Stability against breakup of charges (+4, +1, −2, −3) of masses (2, 1, 1, 1)

Four point charges move in continuous three-dimensional space, with H = Σ pᵢ²/2mᵢ + Σᵢ<ⱼ qᵢqⱼ/rᵢⱼ and ħ = 1. Particles 1 to 4 have charges +4, +1, −2, −3 and masses 2, 1, 1, 1. E is the bottom of the spectrum, at zero total momentum. Labels such as 13 name groups of particles. Is there a bound state, and by how much?

All bounds are rounded outwards (lower ones down, upper ones up). Percentages come from the printed numbers and, except the first trial function's, are rounded down.

By the HVZ theorem the continuum starts at the lowest breakup into two fragments. A trial energy proves binding only against lower bounds on those. A fragment with no attraction counts as 0, and a pair with attraction −g/r and ν = 1/mᵢ + 1/mⱼ has −g²/(2ν). Triples are bounded below by a verified local energy (Barta) or by their pairs. Upper bounds come from Gaussians or from their own breakups. Rounded outwards:
13: g = 8, ν = 1.5, energy [−21.334, −21.333]
14: g = 12, ν = 1.5, energy −48
23: g = 2, ν = 2, energy −1
24: g = 3, ν = 2, energy −2.25
123: [−21.360, −21.333], not shown to be below its pair 13
124: [−48.082, −48.000], not shown to be below its pair 14
134: [−50.564, −50.407], at least 5.0% below its pair 14
234: [−2.256, −2.250], not shown to be below its pair 24

The breakups are:
fragments | their charges | energy
134 + 2 | −1, +1 | [−50.564, −50.407]
14 + 23 | +1, −1 | −49
124 + 3 | +2, −2 | [−48.082, −48.000]
13 + 24 | +2, −2 | [−23.584, −23.583]
123 + 4 | +3, −3 | [−21.360, −21.333]
234 + 1 | −4, +4 | [−2.256, −2.250]
12 + 34 | +5, −5 | 0
The lowest is 134 + 2. If the lowest breakup has oppositely charged fragments, their 1/r tail binds them. Here every breakup is of that type. So the system is bound whatever a trial function gives.

A first trial function is exp(−Σ aᵢⱼrᵢⱼ²), with a₁₃ = 0.63, a₁₄ = 18, a₂₃ = 0.098, a₂₄ = 0.055 and the rest zero. Its kinetic energy is (3/2)Σaν ≈ (3/2)(0.63 × 1.5 + 18 × 1.5 + 0.098 × 2 + 0.055 × 2) ≈ 42.4. Each ⟨1/r⟩ is √(8/(πΩ)), where Ω is the pair's resistance in a network of conductances aᵢⱼ: Ω₁₂ = 7.161, Ω₁₃ = 1.503, Ω₁₄ = 0.05545, Ω₂₃ = 6.737, Ω₂₄ = 7.173, Ω₃₄ = 1.553. The potential energy is 4 × 0.5963 − 8 × 1.302 − 12 × 6.777 − 2 × 0.6148 − 3 × 0.5958 + 6 × 1.281 ≈ −84.7. The total, about −42.3, is 16% short of −50.564.

Sums of such Gaussians, with every aᵢⱼ locally optimized as a random search adds terms, under a growing cap on their widths, give in ball arithmetic the upper bounds U. Margins are relative, and rounded down.
Gaussians | U | margin below −50.564 | below −50.407 (no proof) | seconds
1 | −42.3 | −16.4% | −16.1% | 0.02
3 | −49.3 | −2.50% | −2.20% | 0.08
8 | −50.4 | −0.325% | −0.0139% | 0.3
20 | −50.719 | 0.306% | 0.618% | 0.9
60 | −50.787 | 0.441% | 0.753% | 2.2
200 | −50.795 | 0.456% | 0.769% | 8.9

U first passes −50.564 with 20 Gaussians. The system is bound, by at least 0.231. A separate splitting of H into triples gives E ≥ −51.24, so the binding energy is at most 0.833.

In the last trial state (⟨1/r⟩ is rounded so as to raise the energy, and ⟨r⟩ is uncertified):
pairs | qᵢqⱼ | ⟨1/r⟩ | ⟨r⟩ | ⟨r⟩ of the pair alone
12 | +4 | 0.69022 | 2.02 | –
13 | −8 | 2.5302 | 0.662 | 0.281
14 | −12 | 7.7641 | 0.196 | 0.188
23 | −2 | 0.74444 | 2.00 | 1.50
24 | −3 | 0.69291 | 2.02 | 1.00
34 | +6 | 2.1045 | 0.695 | –